Lower bounds from smaller clusters, for charges (+4, −1, −1, −2) of masses (10, 1.5, 1, 1)

Four point charges move in continuous three-dimensional space, with H = Σ pᵢ²/2mᵢ + Σᵢ<ⱼ qᵢqⱼ/rᵢⱼ and ħ = 1. Particles 1 to 4 have charges +4, −1, −1, −2 and masses 10, 1.5, 1, 1. E is the bottom of the spectrum, at zero total momentum. Labels such as 12 name groups of particles. Bound E by splitting H.

Bounds are rounded outwards (lower ones down, upper ones up). Gaps, and percentages of them, come from the printed numbers.

If H is split into pieces, E is at least the sum of their ground energies. An attraction −g/r with kinetic energy νk²/2, where the momentum k is conjugate to the separation, has the ground energy −g²/(2ν). An isolated pair has ν = 1/mᵢ + 1/mⱼ:
attracting pairs | g | ν | energy alone
12 | 4 | 23/30 | −10.43
13 | 4 | 1.1 | −80/11
14 | 8 | 1.1 | −29.09

Drop the repulsions (23, 24, 34) and divide each particle's kinetic energy equally among its attractions. Rounded down, the pairs get ν₁₂ = 0.7; ν₁₃ = ν₁₄ = 31/30, so E ≥ −½[16/0.7 + 16/(31/30) + 64/(31/30)] ≥ −50.14. Better, particle 1 gives all to 14. Then ν₁₂ = 2/3; ν₁₃ = 1; ν₁₄ = 1.1, and E ≥ −½[16/(2/3) + 16/1 + 64/1.1] ≥ −49.10.

At zero total momentum p₁ can be eliminated, and any combination Σcₙpₙ with cⱼ − cᵢ = 1 (and c₁ = 0) is conjugate to the separation of i and j. A semidefinite program picks
k₁₂ = p₂ + 0.07p₃ + 0.03p₄, ν₁₂ = 0.758
k₁₃ = 0.04p₂ + p₃ + 0.02p₄, ν₁₃ = 1.087
k₁₄ = 0.07p₂ + 0.07p₃ + p₄, ν₁₄ = 1.095
To three decimals, Σνk² is 0.765p₂² + 1.096p₃² + 1.096p₄² + 0.204p₂·p₃ + 0.201p₂·p₄ + 0.2p₃·p₄, and twice the kinetic energy is 0.767p₂² + 1.1p₃² + 1.1p₄² + 0.2p₂·p₃ + 0.2p₂·p₄ + 0.2p₃·p₄. Unrounded, the latter minus the former is positive semidefinite. So E ≥ −½[16/0.758 + 16/1.087 + 64/1.095] ≥ −47.14.

A triple can also keep part of a repulsion. Each takes a positive part of the kinetic form, which fixes its three ν (rounded here, with their shares of the isolated values; the rest of each is spent in triples that lack that pair). Its energy is at least inf (hφ)/φ for its Hamiltonian h and any φ > 0 (Barta). Here log φ is a polynomial of 255 terms in compactified distances, and Bernstein expansions verify the infimum. With optimized shares:
123: potential −0.92/r₁₂ − 1.32/r₁₃ + 1/r₂₃, with ν₁₂ = 0.2214 (29%), ν₁₃ = 0.4385 (40%), ν₂₃ = 0.4759 (29%). Its pair 13 alone would have −1.987, and the triple is above −2.196.
124: potential −3.08/r₁₂ − 5.28/r₁₄ + 2/r₂₄, with ν₁₂ = 0.5452 (71%), ν₁₄ = 0.7216 (66%), ν₂₄ = 1.0641 (64%). Its pair 14 alone would have −19.32, and the triple is above −21.272.
134: potential −2.68/r₁₃ − 2.72/r₁₄ + 2/r₃₄, with ν₁₃ = 0.6614 (60%), ν₁₄ = 0.3784 (34%), ν₃₄ = 0.8506 (43%). Its pair 14 alone would have −9.776, and the triple is above −10.342.
So E ≥ −2.196 − 21.272 − 10.342 ≥ −33.81.

From above, 200 correlated Gaussians give E ≤ −33.57, in ball arithmetic. Relative to that energy:
pieces | E ≥ | gap | seconds
pairs, equal shares | −50.14 | 49% | –
pairs, tuned shares | −49.10 | 46% | –
pairs, mixed momenta | −47.14 | 40% | 0.04
triples | −33.81 | 0.71% | 48
Thus −33.81 ≤ E ≤ −33.57, from the row for triples. Triples close 98% of the gap that pairs leave.

The rest is uncertified. The triples' own trial energies add up to −33.72, so up to about 38% of their gap comes from bounding them, and the rest from the splitting. With the repulsions dropped, the best triples would give about −47.0. In the Gaussian state the repulsion is 1.24 (23), 5.48 (24) and 2.92 (34), or 71% of the pairs' gap of 13.57. Each triple's mean in that state exceeds its bound. The last column is the loss, relative to |E|, of the best splitting without that triple and its copies.
triple | mean | excess, over all copies | loss without it
123 | −2.131 | 0.065 | 4.3%
124 | −21.191 | 0.081 | 19%
134 | −10.259 | 0.083 | 13%

The relaxations' optimal ⟨1/r⟩, beside the Gaussian state's:
pairs | coupling | pairs' optimum | triples' optimum | Gaussians
12 | −4 | 5.28 | 3.6 | 3.59
13 | −4 | 3.68 | 1.7 | 1.63
14 | −8 | 7.31 | 7.0 | 6.99
23 | +1 | dropped | 1.2 | 1.24
24 | +2 | dropped | 2.7 | 2.74
34 | +2 | dropped | 1.5 | 1.46